A sum of squares for a multi-spin Ising model in a transverse field on a cube

Each site has a spin ½ with Pauli matrices X, Y, Z, and a string is a product of these. Enclose the lowest eigenvalue E₀ of
  (a) H = −Z₁Z₂Z₃Z₄ − Z₁Z₂Z₅Z₆ − 4Z₁Z₄Z₅Z₈ − Z₂Z₃Z₆Z₇ − 4Z₃Z₄Z₇Z₈ − 4Z₅Z₆Z₇Z₈ − 2X₁ − 5X₂ − 2X₃ − 5X₄ − 5X₅ − 2X₆ − 5X₇ − 5X₈
  (b) H = −Z₁Z₂Z₃Z₄ − Z₁Z₂Z₅Z₆ − Z₁Z₄Z₅Z₈ − Z₂Z₃Z₆Z₇ − Z₃Z₄Z₇Z₈ − Z₅Z₆Z₇Z₈ − 3X₁ − 3X₂ − 3X₃ − 3X₄ − 3X₅ − 3X₆ − 3X₇ − 3X₈

Bounds are rounded outwards (lower ones down, upper ones up). Unless stated otherwise, percentages come from the rounded numbers as printed.

(a) Giving each term its own lowest eigenvalue, E₀ ≥ −46. The aim is to write the energy as a constant plus squares A†A, whose means cannot be negative. H is unchanged by the site permutations (1 3 6)(4 7 5) and (1 3)(5 7). Average the ground state over the group that these generate, and write ≃ between operators that then have equal means. Then H ≃ −3Z₁Z₂Z₃Z₄ − 12Z₁Z₄Z₅Z₈ − 6X₁ − 5X₂ − 15X₄ − 5X₈. In A†A, two strings with real coefficients leave a cross term only if they commute, and a relative factor i reverses that. Take
  A₁ = 10 − 3Z₅Z₆Z₇Z₈ − 6X₅ − 2X₆ − 2X₈ − iZ₁Y₂Z₅Z₆ − 2iZ₁Z₄Y₅Z₈
    A₁†A₁ = 158 − 60Z₅Z₆Z₇Z₈ − 120X₅ − 40X₆ − 40X₈ + 12Z₁Z₄X₅Z₆Z₇ + 24X₅X₆ + 24X₅X₈ + 12Z₁Y₂Y₅Z₆ − 24Z₁Z₄Z₅Z₈ + 8X₆X₈ + 4Z₁Y₂Z₅Y₆ + 8Z₁Z₄Y₅Y₈ ≃ 158 − 84Z₁Z₄Z₅Z₈ − 120X₄ − 40X₁ − 40X₈ + 12Z₁Z₃X₄Z₅Z₇ + 24X₁X₄ + 24X₄X₈ + 12Z₁Y₂Z₃Y₄ + 8X₁X₈ + 4Y₁Y₂Z₃Z₄ + 8Z₁Y₄Z₅Y₈
  A₂ = 3X₇ − 3X₈ − iZ₁Z₄Z₅Y₈
    A₂†A₂ = 19 − 18X₇X₈ − 6Z₁Z₄Z₅Z₈ ≃ 19 − 18X₄X₈ − 6Z₁Z₄Z₅Z₈
  A₃ = 9 − 5Z₁Z₂Z₅Z₆ − 7X₂ + 3iZ₁Z₂Y₅Z₆ + iZ₁Z₂Z₅Y₆
    A₃†A₃ = 165 − 90Z₁Z₂Z₅Z₆ − 126X₂ − 30X₅ − 10X₆ − 42Z₁Y₂Y₅Z₆ − 14Z₁Y₂Z₅Y₆ + 6X₅X₆ ≃ 165 − 90Z₁Z₂Z₃Z₄ − 126X₂ − 30X₄ − 10X₁ − 42Z₁Y₂Z₃Y₄ − 14Y₁Y₂Z₃Z₄ + 6X₁X₄
  A₄ = 6X₆ − 7X₇ − 3iZ₃Z₄Y₇Z₈ + 2iZ₃Z₄Z₇Y₈ + 3Z₃Z₄Z₅Z₆
    A₄†A₄ = 107 − 84X₆X₇ − 42Z₃Z₄Z₇Z₈ − 28Z₃Z₄Y₇Y₈ − 42Z₃Z₄Z₅Z₆X₇ − 12X₇X₈ ≃ 107 − 84X₁X₄ − 42Z₁Z₄Z₅Z₈ − 28Z₁Y₄Z₅Y₈ − 42Z₁Z₃X₄Z₅Z₇ − 12X₄X₈
Let W = 7A₁†A₁ + 8A₂†A₂ + 2A₃†A₃ + 2A₄†A₄, and compare it with the energy term by term:
operator | coefficient in W | in 60H
Z₁Z₂Z₃Z₄ | 2·(−90) = −180 | −180
Z₁Z₄Z₅Z₈ | 7·(−84) + 8·(−6) + 2·(−42) = −720 | −720
X₁ | 7·(−40) + 2·(−10) = −300 | −360
X₂ | 2·(−126) = −252 | −300
X₄ | 7·(−120) + 2·(−30) = −900 | −900
X₈ | 7·(−40) = −280 | −300
Z₁Z₃X₄Z₅Z₇ | 7·12 + 2·(−42) = 0 | 0
X₁X₄ | 7·24 + 2·6 + 2·(−84) = 12 | 0
X₄X₈ | 7·24 + 8·(−18) + 2·(−12) = 0 | 0
Z₁Y₂Z₃Y₄ | 7·12 + 2·(−42) = 0 | 0
X₁X₈ | 7·8 = 56 | 0
Y₁Y₂Z₃Z₄ | 7·4 + 2·(−14) = 0 | 0
Z₁Y₄Z₅Y₈ | 7·8 + 2·(−28) = 0 | 0
1 | 7·158 + 8·19 + 2·165 + 2·107 = 1802 | 0
So 60H ≃ W − 1802 − 60X₁ − 48X₂ − 20X₈ − 12X₁X₄ − 56X₁X₈. As ⟨W⟩ ≥ 0 and no string's mean exceeds 1 in size, E₀ ≥ (−1802 − 60 − 48 − 20 − 12 − 56)/60 = −333/10 = −33.3.

For an upper bound, start from the state with X₁ = X₂ = X₃ = X₄ = X₅ = X₆ = X₇ = X₈ = 1. With c = cos θ and s = sin θ, U = exp(iθG/2) has U†PU = cP + i·sPG if P anticommutes with G. Apply U in turn for
  G = Z₅Z₆Z₇Y₈, c₁ = 40/41, s₁ = 9/41
  G = Z₃Y₄Z₇Z₈, c₂ = 40/41, s₂ = 9/41
  G = Y₁Z₄Z₅Z₈, c₃ = 40/41, s₃ = 9/41
Only products of the fixed strings have nonzero means in the starting state, so ⟨Z₁Z₂Z₃Z₄⟩ = ⟨Z₁Z₂Z₅Z₆⟩ = ⟨Z₂Z₃Z₆Z₇⟩ = 0, ⟨Z₁Z₄Z₅Z₈⟩ = s₃ = 9/41, ⟨Z₃Z₄Z₇Z₈⟩ = s₂ = 9/41, ⟨Z₅Z₆Z₇Z₈⟩ = s₁ = 9/41, ⟨X₁⟩ = c₃ = 40/41, ⟨X₂⟩ = 1, ⟨X₃⟩ = c₂ = 40/41, ⟨X₄⟩ = c₂c₃ = 1600/1681, ⟨X₅⟩ = c₁c₃ = 1600/1681, ⟨X₆⟩ = c₁ = 40/41, ⟨X₇⟩ = c₁c₂ = 1600/1681, ⟨X₈⟩ = c₁c₂c₃ = 64000/68921. This gives ⟨H⟩ = −4·(9/41) − 4·(9/41) − 4·(9/41) − 2·(40/41) − 5 − 2·(40/41) − 5·(1600/1681) − 5·(1600/1681) − 2·(40/41) − 5·(1600/1681) − 5·(64000/68921) ≤ −32.4080.

Hence −33.3 ≤ E₀ ≤ −32.4080, a gap of 2.8% of the trial energy's depth below the spectrum's mean (at 0). Numerically (uncertified) E₀ ≈ −32.6010, so the lower bound has 78% of the slack. Of the unrounded lower bound's slack in the ground state, in shares rounded to add up, the squares in turn hold 15%, 3%, 19%, 40%, and the leftover terms 23%.

(b) Term by term, E₀ ≥ −30. H is unchanged by the site permutations (1 2 3 7 8 5)(4 6), (1 3)(5 7) and (1 6)(4 7). Average the ground state over the group that these generate, and write ≃ between operators that then have equal means. Then H ≃ −6Z₁Z₂Z₃Z₄ − 24X₁. Take
  A₁ = 10 − Z₁Z₂Z₅Z₆ − 2Z₅Z₆Z₇Z₈ − 10X₅ − iZ₁Z₄Z₅Y₈ + iZ₃Z₄Z₇Y₈ + iZ₅Z₆Z₇Y₈
    A₁†A₁ = 208 − 20Z₁Z₂Z₅Z₆ − 40Z₅Z₆Z₇Z₈ − 200X₅ + 4Z₁Z₂Z₇Z₈ + 4Z₁Z₄Z₆Z₇X₈ − 4Z₃Z₄Z₅Z₆X₈ − 4X₈ + 20Z₁Z₄Y₅Y₈ − 20Y₅Z₆Z₇Y₈ − 2Z₁Z₃Z₅Z₇ − 2Z₁Z₄Z₆Z₇ + 2Z₃Z₄Z₅Z₆ ≃ 208 − 60Z₁Z₂Z₃Z₄ − 204X₁ + 2Z₁Z₂Z₇Z₈
Let W = A₁†A₁:
operator | in W | in 10H
Z₁Z₂Z₃Z₄ | −60 | −60
X₁ | −204 | −240
Z₁Z₂Z₇Z₈ | 2 | 0
1 | 208 | 0
So 10H ≃ W − 208 − 36X₁ − 2Z₁Z₂Z₇Z₈. Thus E₀ ≥ (−208 − 36 − 2)/10 = −123/5 = −24.6.

For an upper bound, take the state with X₁ = X₂ = X₃ = X₄ = X₅ = X₆ = X₇ = X₈ = 1. Only products of the fixed strings have nonzero means, so ⟨Z₁Z₂Z₃Z₄⟩ = ⟨Z₁Z₂Z₅Z₆⟩ = ⟨Z₁Z₄Z₅Z₈⟩ = ⟨Z₂Z₃Z₆Z₇⟩ = ⟨Z₃Z₄Z₇Z₈⟩ = ⟨Z₅Z₆Z₇Z₈⟩ = 0. This gives ⟨H⟩ = −3 − 3 − 3 − 3 − 3 − 3 − 3 − 3 = −24.

Hence −24.6 ≤ E₀ ≤ −24, a gap of 2.5% of the trial energy's depth below the spectrum's mean (at 0). Numerically E₀ ≈ −24.2558, so the lower bound has 57% of the slack.